Certifying the spin gap of a C₉H₉ anion with one square in the Pariser–Parr–Pople model

The neutral parent is C₉H₉, with the SMILES [CH2]C(=C)C1=CC(C=C)=C1. Its nine carbons, numbered in that order, have one π orbital each, and the nine bonds are 1–2–3, 4–5–6–7–8, 2–4, 4–9 and 6–9. The Hamiltonian is H = −t Σ hᵢⱼ + U Σ nᵢ↑nᵢ↓ + Σ Vᵢⱼ(nᵢ − 1)(nⱼ − 1), where hᵢⱼ = Σσ (c†ᵢσ cⱼσ + h.c.) hops along a bond. Here t = 2.4 eV and U = 11.26 eV. The geometry is idealized as flat, with bonds of 1.4 Å, regular rings, radial bonds from the rings and 120° angles in the chains; 1–2–4–5 and 9–6–7–8 are trans. The last sum has each pair of atoms once. At r Å apart, Vᵢⱼ is Ohno's form U/√(1 + (Ur/14.4)²) rounded to 0.01 eV, which at the shortest distances gives 7.59 eV at 1.40 Å, 6.11 eV at 1.98 Å and 5.25 eV at 2.425 Å.

For 10 π electrons in this finite lattice model, E(S) is the lowest energy with total spin S. Which spin lies lowest, and by how much?

Bounds are rounded outwards (lower ones down, upper ones up). Gaps and ratios come from the rounded numbers.

The Hückel levels are ±5.584, ±3.859, ±2.400 and 0 (three times) eV, so 10 free electrons leave an open shell, with four in the three orbitals at 0 eV. That level is spanned by |1⟩ − |3⟩, |1⟩ − |4⟩ + |6⟩ − |8⟩ and |5⟩ − |9⟩. The table has the first four of the five possible spins.

S | multiplets | free electrons | E(S) ≤ (Lanczos vector)
0 | 5,292 | −23.69 | −7.8938
1 | 7,560 | −23.69 | −7.8708
2 | 2,700 | −21.29 | −6.2395
3 | 315 | −15.03 | −1.5077

The trial states suggest Δ = E(1) − E(0) ≈ 0.0230 eV, but a positive lower bound on Δ needs a lower bound on E(1) above −7.8938 eV. We minimize ⟨H⟩ over moments for which ⟨A†B⟩ is a positive semidefinite matrix, and verify the dual solution in interval arithmetic. The sector enters as ⟨A†Z⟩ = 0 for Z = Σnᵢ − 10 and the total Sᶻ − S and S⁺, which annihilate a multiplet's top state. Rung 0 draws A and B from 1, cᵢσ, nᵢ, nᵢ↑nᵢ↓, cᵢ↑cᵢ↓ and the spins Sᵢ, and each later rung adds a family, all together with adjoints, spin-rotated images and i ↔ j.

rung | added | moments | seconds | E(0) ≥ | E(1) ≥ | Δ ≥ | Δ ≤
0 | – | 270 and 495 | 0.3 | −13.9467 | −13.9467 | −6.0529 | 6.0759
1 | nᵢ↓cᵢ↑ on the 9 atoms | 378 and 711 | 0.5 | −11.9933 | −11.4369 | −3.5431 | 4.1225
2 | c†ᵢσ cⱼσ′ and cᵢσ cⱼσ′ on the 9 bonds | 804 and 1851 | 5.7 | −10.1261 | −9.4836 | −1.5898 | 2.2553
3 | Sᶻᵢcⱼ↑ + S⁻ᵢcⱼ↓ on the 9 bonds | 1152 and 2547 | 11 | −9.3398 | −8.9825 | −1.0887 | 1.4690
4 | nᵢcⱼ↑ on the 9 bonds | 1698 and 3667 | 26 | −9.0162 | −8.7170 | −0.8232 | 1.1454

No rung proves Δ > 0: the last leaves 0.8462 eV between the bounds on E(1), which is 37 times the expected gap. The differences of each rung's two lower bounds, 0.5564, 0.6425, 0.3573 and 0.2992 eV from rung 1 on, are only estimates. At rung 2, a rotation-invariant mixture with only ⟨S²⟩ ≥ 2 has 804 moments and gives E(1) ≥ −10.1354 eV, a loss of 0.6518 eV. Keeping Sᶻ = 1 but dropping the condition on S⁺ gives −9.5031 eV, a loss of 0.0195 eV.

Some uncertified moments at rung 4, beside the trial states', are:

moment | S = 0, optimum | S = 0, trial | S = 1, optimum | S = 1, trial
⟨Sᶻ₁⟩ | 0.000 | 0.000 | 0.213 | 0.282
⟨Sᶻ₂⟩ | 0.000 | 0.000 | −0.020 | −0.044
⟨Sᶻ₃⟩ | 0.000 | 0.000 | 0.220 | 0.284
⟨Sᶻ₄⟩ | 0.000 | 0.000 | 0.042 | −0.019
⟨Sᶻ₅⟩ | 0.000 | 0.000 | 0.210 | 0.273
⟨Sᶻ₆⟩ | 0.000 | 0.000 | 0.040 | −0.033
⟨Sᶻ₇⟩ | 0.000 | 0.000 | 0.004 | 0.009
⟨Sᶻ₈⟩ | 0.000 | 0.000 | 0.083 | −0.027
⟨h₁₂⟩ | 1.189 | 1.156 | 1.165 | 1.155
⟨h₂₃⟩ | 1.187 | 1.152 | 1.161 | 1.151
⟨h₂₄⟩ | 0.849 | 0.891 | 0.878 | 0.883
⟨h₄₅⟩ | 0.950 | 0.939 | 0.946 | 0.929
⟨h₄₉⟩ | 0.970 | 0.931 | 0.956 | 0.939
⟨h₅₆⟩ | 0.878 | 0.899 | 0.874 | 0.913
⟨h₆₇⟩ | 1.086 | 1.008 | 1.094 | 1.003
⟨h₆₉⟩ | 0.859 | 0.899 | 0.862 | 0.895
electrons per orbital at −3.859 | 1.979 | 1.970 | 1.977 | 1.972
electrons per orbital at −2.400 | 1.951 | 1.938 | 1.946 | 1.944
electrons per orbital at 0.000 | 1.285 | 1.303 | 1.270 | 1.300
electrons per orbital at 2.400 | 0.120 | 0.113 | 0.187 | 0.115

For the plain Hubbard model on the same graph, in units of t, the first rungs give these lower bounds on Δ.

model | E(0) ≤ | E(1) ≤ | difference | rung 1 | rung 2 | rung 3
Hubbard, U = 1t | −7.466 | −7.461 | 0.005 | −0.171 | −0.152 | −0.076
Hubbard, U = 2t | −5.352 | −5.344 | 0.008 | −0.486 | −0.407 | −0.200
Hubbard, U = 4t | −1.803 | −1.801 | 0.002 | −1.004 | −0.798 | −0.419